Kambe's coupling scheme for a Heisenberg magnet on a graph of five sites and seven bonds

Site i has spin sᵢ and spin vector Sᵢ (ħ = 1). Find the lowest eigenvalue E₀, and the fields h at which the magnetization jumps when −hΣᵢ Sᵢᶻ is added, for
  (a) H = 3S₁·S₅ + 2S₂·S₃ + 6S₂·S₄ + 3S₂·S₅ + 6S₃·S₄ + 3S₃·S₅ + 3S₄·S₅, with spin 1 on sites 1, 2, 3 and 4; 1/2 on site 5
  (b) H = S₁·S₅ + 5S₂·S₃ + 6S₂·S₄ + S₂·S₅ + 6S₃·S₄ + S₃·S₅ + S₄·S₅, with spin 1/2 on sites 1 and 5; 3/2 on sites 2, 3 and 4
  (c) H = S₁·S₅ + 5S₂·S₃ + 3S₂·S₄ + S₂·S₅ + 3S₃·S₄ + S₃·S₅ + S₄·S₅, with all spins 1
  (d) H = S₁·S₅ + 5S₂·S₃ + 2S₂·S₄ + S₂·S₅ + 2S₃·S₄ + S₃·S₅ + S₄·S₅, with all spins 1/2

(a) Let A = S₂ + S₃, B = A + S₄, C = S₁ + B, S = C + S₅. Then
  H = 2S₂·S₃ + 6A·S₄ + 3C·S₅ = −2A² + 3B² − (3/2)C² + (3/2)S² − 89/8.
These squares commute, a group of spin p has the square p(p + 1), and only the triangle rule ties their spins. For each spin of each group, keep the least sum of the terms within it, with the spins of its two parts that reach it:
  For A, spin 0 gives 0; 1 gives −4; 2 gives −12
  For B, spin 0 from (1, 1) gives −4; 1 from (2, 1) gives −12 + 6 = −6; 2 from (2, 1) gives −12 + 18 = 6; 3 from (2, 1) gives −12 + 36 = 24
  For C, spin 0 from (1, 1) gives −6; 1 from (1, 1) gives −6 − 3 = −9; 2 from (1, 1) gives −6 − 9 = −15; 3 from (1, 2) gives 6 − 18 = −12; 4 from (1, 3) gives 24 − 30 = −6
  For S, spin 1/2 from (1, 1/2) gives −9 + 9/8 = −63/8; 3/2 from (2, 1/2) gives −15 + 45/8 = −75/8; 5/2 from (2, 1/2) gives −15 + 105/8 = −15/8; 7/2 from (3, 1/2) gives −12 + 189/8 = 93/8; 9/2 from (4, 1/2) gives −6 + 297/8 = 249/8

So E₀ = −75/8 − 89/8 = −41/2, at total spin 3/2. Minimizing each square separately would give −52, 154% too low. The slopes of the lower convex hull of the last line are the fields: the magnetization jumps to 5/2 at h = 15/2, to 7/2 at h = 27/2 and to 9/2 at h = 39/2.

(b) With the same groups,
  H = 5S₂·S₃ + 6A·S₄ + C·S₅ = −(1/2)A² + 3B² − (1/2)C² + (1/2)S² − 243/8.
The least partial sums are
  For A, spin 0 gives 0; 1 gives −1; 2 gives −3; 3 gives −6
  For B, spin 1/2 from (2, 3/2) gives −3 + 9/4 = −3/4; 3/2 from (3, 3/2) gives −6 + 45/4 = 21/4; 5/2 from (3, 3/2) gives −6 + 105/4 = 81/4; 7/2 from (3, 3/2) gives −6 + 189/4 = 165/4; 9/2 from (3, 3/2) gives −6 + 297/4 = 273/4
  For C, spin 0 from (1/2, 1/2) gives −3/4; 1 from (1/2, 1/2) gives −3/4 − 1 = −7/4; 2 from (1/2, 3/2) gives 21/4 − 3 = 9/4; 3 from (1/2, 5/2) gives 81/4 − 6 = 57/4; 4 from (1/2, 7/2) gives 165/4 − 10 = 125/4; 5 from (1/2, 9/2) gives 273/4 − 15 = 213/4
  For S, spin 1/2 from (1, 1/2) gives −7/4 + 3/8 = −11/8; 3/2 from (1, 1/2) gives −7/4 + 15/8 = 1/8; 5/2 from (2, 1/2) gives 9/4 + 35/8 = 53/8; 7/2 from (3, 1/2) gives 57/4 + 63/8 = 177/8; 9/2 from (4, 1/2) gives 125/4 + 99/8 = 349/8; 11/2 from (5, 1/2) gives 213/4 + 143/8 = 569/8

So E₀ = −11/8 − 243/8 = −127/4, at total spin 1/2. Minimizing each square separately would give −195/4, 54% too low. The magnetization jumps to 3/2 at h = 3/2, to 5/2 at h = 13/2, to 7/2 at h = 31/2, to 9/2 at h = 43/2 and to 11/2 at h = 55/2.

(c) With the same groups,
  H = 5S₂·S₃ + 3A·S₄ + C·S₅ = A² + (3/2)B² − (1/2)C² + (1/2)S² − 14.
The least partial sums are
  For A, spin 0 gives 0; 1 gives 2; 2 gives 6
  For B, spin 0 from (1, 1) gives 2; 1 from (0, 1) gives 3; 2 from (1, 1) gives 2 + 9 = 11; 3 from (2, 1) gives 6 + 18 = 24
  For C, spin 0 from (1, 1) gives 3; 1 from (1, 0) gives 2 − 1 = 1; 2 from (1, 1) gives 3 − 3 = 0; 3 from (1, 2) gives 11 − 6 = 5; 4 from (1, 3) gives 24 − 10 = 14
  For S, spin 0 from (1, 1) gives 1; 1 from (2, 1) gives 1; 2 from (2, 1) gives 3; 3 from (2, 1) gives 6; 4 from (3, 1) gives 5 + 10 = 15; 5 from (4, 1) gives 14 + 15 = 29

So E₀ = 1 − 14 = −13, at total spin 0 or 1. Minimizing each square separately would give −24, 85% too low. The magnetization jumps to 2 at h = 2, to 3 at h = 3, to 4 at h = 9 and to 5 at h = 14.

(d) With the same groups,
  H = 5S₂·S₃ + 2A·S₄ + C·S₅ = (3/2)A² + B² − (1/2)C² + (1/2)S² − 39/8.
The least partial sums are
  For A, spin 0 gives 0; 1 gives 3
  For B, spin 1/2 from (0, 1/2) gives 3/4; 3/2 from (1, 1/2) gives 3 + 15/4 = 27/4
  For C, spin 0 from (1/2, 1/2) gives 3/4; 1 from (1/2, 1/2) gives 3/4 − 1 = −1/4; 2 from (1/2, 3/2) gives 27/4 − 3 = 15/4
  For S, spin 1/2 from (1, 1/2) gives −1/4 + 3/8 = 1/8; 3/2 from (1, 1/2) gives −1/4 + 15/8 = 13/8; 5/2 from (2, 1/2) gives 15/4 + 35/8 = 65/8

So E₀ = 1/8 − 39/8 = −19/4, at total spin 1/2. Minimizing each square separately would give −27/4, 42% too low. The magnetization jumps to 3/2 at h = 3/2 and to 5/2 at h = 13/2.